Moment hierarchy for the transverse-field Ising antiferromagnet on the honeycomb lattice with centred hexagons, J = (1, 0.3), h = 0.6

Spins 1/2 with Pauli matrices X, Y, Z sit on the infinite honeycomb lattice with centred hexagons. Its 2D cell has three sites (A1, A2, B), and A2(0,1) is A2 shifted by (0,1) cells. Each cell's nine bonds form two symmetry classes:
class 1, J₁ = 1: A1–A2, A1–A2(0,1), A1–A2(−1,1) (making a connected net)
class 2, J₂ = 0.3: A1–B, A1–B(−1,0), A1–B(−1,1), A2–B, A2–B(−1,0), A2–B(0,−1) (spokes, making a connected net)
H = Σ J ZᵢZⱼ − h Σ Xᵢ counts each bond once, with h = 0.6. Bound the ground-state energy per site, e.

Bounds and proved ranges are rounded outwards (lower ends down, upper ends up), and a tiny safety margin can shift even round values. Gaps and percentages come from the printed numbers.

Let z₁, z₂ be the means of ⟨ZZ⟩ over each class and x(A), x(B) those of ⟨X⟩ over each letter's sites. Then e = z₁ + 0.6 z₂ − 0.4 x(A) − 0.2 x(B). Squares give a first bound. Products are symmetrized, so that anticommuting strings cancel, and a string outside H is bounded by ±1.
Call A1 site 0 and A2, A2(0,1), A2(−1,1), B, B(−1,0), B(−1,1) sites 1 to 6, with T₁ = Z₀Z₁+Z₀Z₂+Z₀Z₃, T₂ = Z₀Z₄+Z₀Z₅+Z₀Z₆ and T₃ = X₀. For V = −2.8 − 0.8 T₁ − 0.2 T₂ + T₃,
  0 ≤ V² = 7.84 + 4.48 T₁ + 1.12 T₂ − 5.6 T₃ + 0.64 T₁² + 0.32 T₁T₂ − 1.6 T₁T₃ + 0.04 T₂² − 0.4 T₂T₃ + T₃².
On average T₁ = 3z₁, T₂ = 3z₂, T₃ = x(A), T₁² ≤ 9, T₁T₂ ≤ 3 + 6z₂, T₁T₃ = 0, T₂² ≤ 9, T₂T₃ = 0 and T₃² = 1, so 13.44 z₁ + 5.28 z₂ − 5.6 x(A) ≥ −15.92.
Call B site 0 and A1, A2, A1(1,0), A2(1,0), A2(0,1), A1(1,−1) sites 1 to 6, with T₁ = Z₀Z₁+Z₀Z₂+Z₀Z₃+Z₀Z₄+Z₀Z₅+Z₀Z₆ and T₂ = X₀. For V = −1.2 − 0.2 T₁ + T₂,
  0 ≤ V² = 1.44 + 0.48 T₁ − 2.4 T₂ + 0.04 T₁² − 0.4 T₁T₂ + T₂².
On average T₁ = 6z₂, T₂ = x(B), T₁² ≤ 24 + 12z₁, T₁T₂ = 0 and T₂² = 1, so 0.48 z₁ + 2.88 z₂ − 2.4 x(B) ≥ −3.4.
Multiplying by 1/14 and 0.07738 and adding gives e ≥ −1.40024 + R, with the remainder R = 0.00286 z₁ + 0.000003 z₂ − 0.01429 x(B) (rounded away from zero). Since z₁ ≥ −1, z₂ ≥ −1 and x(B) ≤ 1, R ≥ −0.01716. So e ≥ −1.4174.

Any state bounds e from above. These repeat a unit along the given cell vectors, perhaps with commuting or disjoint gates on top, so that interval arithmetic can evaluate them on the infinite lattice.
optimized unit | repeated by | e ≤
three unentangled spins | (1,0) (0,1) | −1.24 + 10⁻⁶
three spins with 9 commuting gates exp(−iθSᶻSᶻ), one a bond, in local axes | (1,0) (0,1) | −1.2412
one 15-site cluster | (2,−3) (1,1) | −1.2407
one 15-site cluster joined by three 4-site gates | (2,−3) (1,1) | −1.2410

The matrix ⟨P†Q⟩ over any list of operators is positive semidefinite in every state. A ground state averaged over symmetries keeps its energy, so entries can be equated under translations and 12 point operations, and many vanish or coincide by spin symmetries and time reversal. Optimizing over the remaining entries, or moments, is a semidefinite program, whose dual certificate is verified in interval arithmetic. Lists are centred on A1 and B, with 1 included, and reach is the sum of an operator's sites' distances from the centre, in bonds. For example, with A1, A2, B, A2(0,1) as sites 0 to 3, the matrix's real part includes
P \ Q | Z₀ | Z₁ | Z₂ | Z₃ | iY₀
Z₀ | 1 | z₁ | z₂ | z₁ | x(A)
Z₁ | z₁ | 1 | z₂ | ⟨Z₁Z₃⟩ | 0
Z₂ | z₂ | z₂ | 1 | z₂ | 0
Z₃ | z₁ | ⟨Z₁Z₃⟩ | z₂ | 1 | 0
iY₀ | x(A) | 0 | 0 | 0 | 1

rung | operators added (how many at each centre) | moments | e ≥ | relative gap to −1.2412 | uncertified z₁, z₂, x(A), x(B) | seconds
1 | X, Y, Z to reach 1 (21+21); H's own bond strings to reach 1 (6+6) | 28 | −1.2577 | 1.3% | −0.94, −0.03, 0.28, 0.96 | <0.1
2 | X, Y, Z to reach 2 (57+57); H's own bond strings to reach 4 (42+42) | 150 | −1.2513 | 0.81% | −0.94, −0.02, 0.25, 0.98 | <0.1
3 | other Pauli strings on bonds to reach 2 (96+96) | 484 | −1.2420 | 0.064% | −0.95, −0.004, 0.21, 1.00 | 0.3
4 | products of spins two steps apart to reach 2 (189+189) | 1374 | −1.2416 | 0.032% | −0.96, −0.004, 0.21, 1.00 | 2
5 | other Pauli strings on bonds to reach 3 (240+240); three-spin products to reach 2 (405+405) | 4217 | −1.2414 | 0.016% | −0.96, −0.004, 0.21, 1.00 | 40
Three-spin products live on connected triples.

Starting from rung 4's −1.2416, each group of operators is either dropped or extended by one shell, and the extensions' gains were used to choose rung 5:
operators | e ≥ if dropped | next reach (how many) | moments | e ≥ if extended
X, Y, Z | −1.2416 | 3 (111+111) | 1793 | −1.2416
H's own bond strings | −1.2417 | 5 (72+72) | 1678 | −1.2416
other Pauli strings on bonds | −1.2419 | 3 (240+240) | 2348 | −1.2415
products of spins two steps apart | −1.2420 | 3 (405+405) | 2971 | −1.2414
three-spin products | absent | 2 (405+405) | 2113 | −1.2414

Rung 5 raises the −1.4174 worked out above to −1.2414, with a separate certificate that isn't printed. So −1.2414 ≤ e ≤ −1.2412. Diagonalizing 12 sites with periods (2,−2) (1,1) gives an uncertified −1.2413. Minimizing and maximizing a mean under rung 4 and e ≤ −1.2412 bounds it too.
symmetry-averaged mean | rung 5, uncertified | best trial state | proved range
z₁ | −0.956 | −0.957 | −0.964 to −0.947
z₂ | −0.004 | −0.003 | −0.007 to −0.001
x(A) | 0.208 | 0.207 | not run
x(B) | 0.999 | 0.999 | ≥ 0.996
ZZ on A1–A1(1,0) (2 steps) | 0.956 | not run | 0.946 to 0.963
ZZ on A1–A2(1,0) (2 steps) | −0.955 | not run | −0.963 to −0.946
ZZ on A1–A2(0,−1) (3 steps) | −0.956 | not run | −0.964 to −0.946
ZZ on A1–B(1,0) (3 steps) | −0.0001 | not run | not run
ZZ on A1–A1(2,0) (4 steps) | 0.956 | not run | not run

At other values of h, rung 4 and a state with commuting gates, its repeating unit and angles chosen afresh for each row, give these bounds, beside the rung's uncertified means:
h | e ≥ | e ≤ | relative gap | z₁ | z₂ | x(A) | x(B) | ZZ on A1–A1(1,0)
0 | −1.0001 | −0.9999 | 0.020% | −1.00 | 0.00 | 0.00 | 0.00 | 1.00
0.2 | −1.0713 | −1.0712 | 0.0093% | −1.00 | −0.001 | 0.07 | 1.00 | 1.00
0.4 | −1.1518 | −1.1516 | 0.017% | −0.98 | −0.002 | 0.14 | 1.00 | 0.98
0.8 | −1.3410 | −1.3401 | 0.067% | −0.92 | −0.01 | 0.28 | 1.00 | 0.92
1 | −1.4505 | −1.4484 | 0.14% | −0.87 | −0.01 | 0.36 | 1.00 | 0.87
1.4 | −1.7019 | −1.6947 | 0.42% | −0.73 | −0.02 | 0.53 | 1.00 | 0.71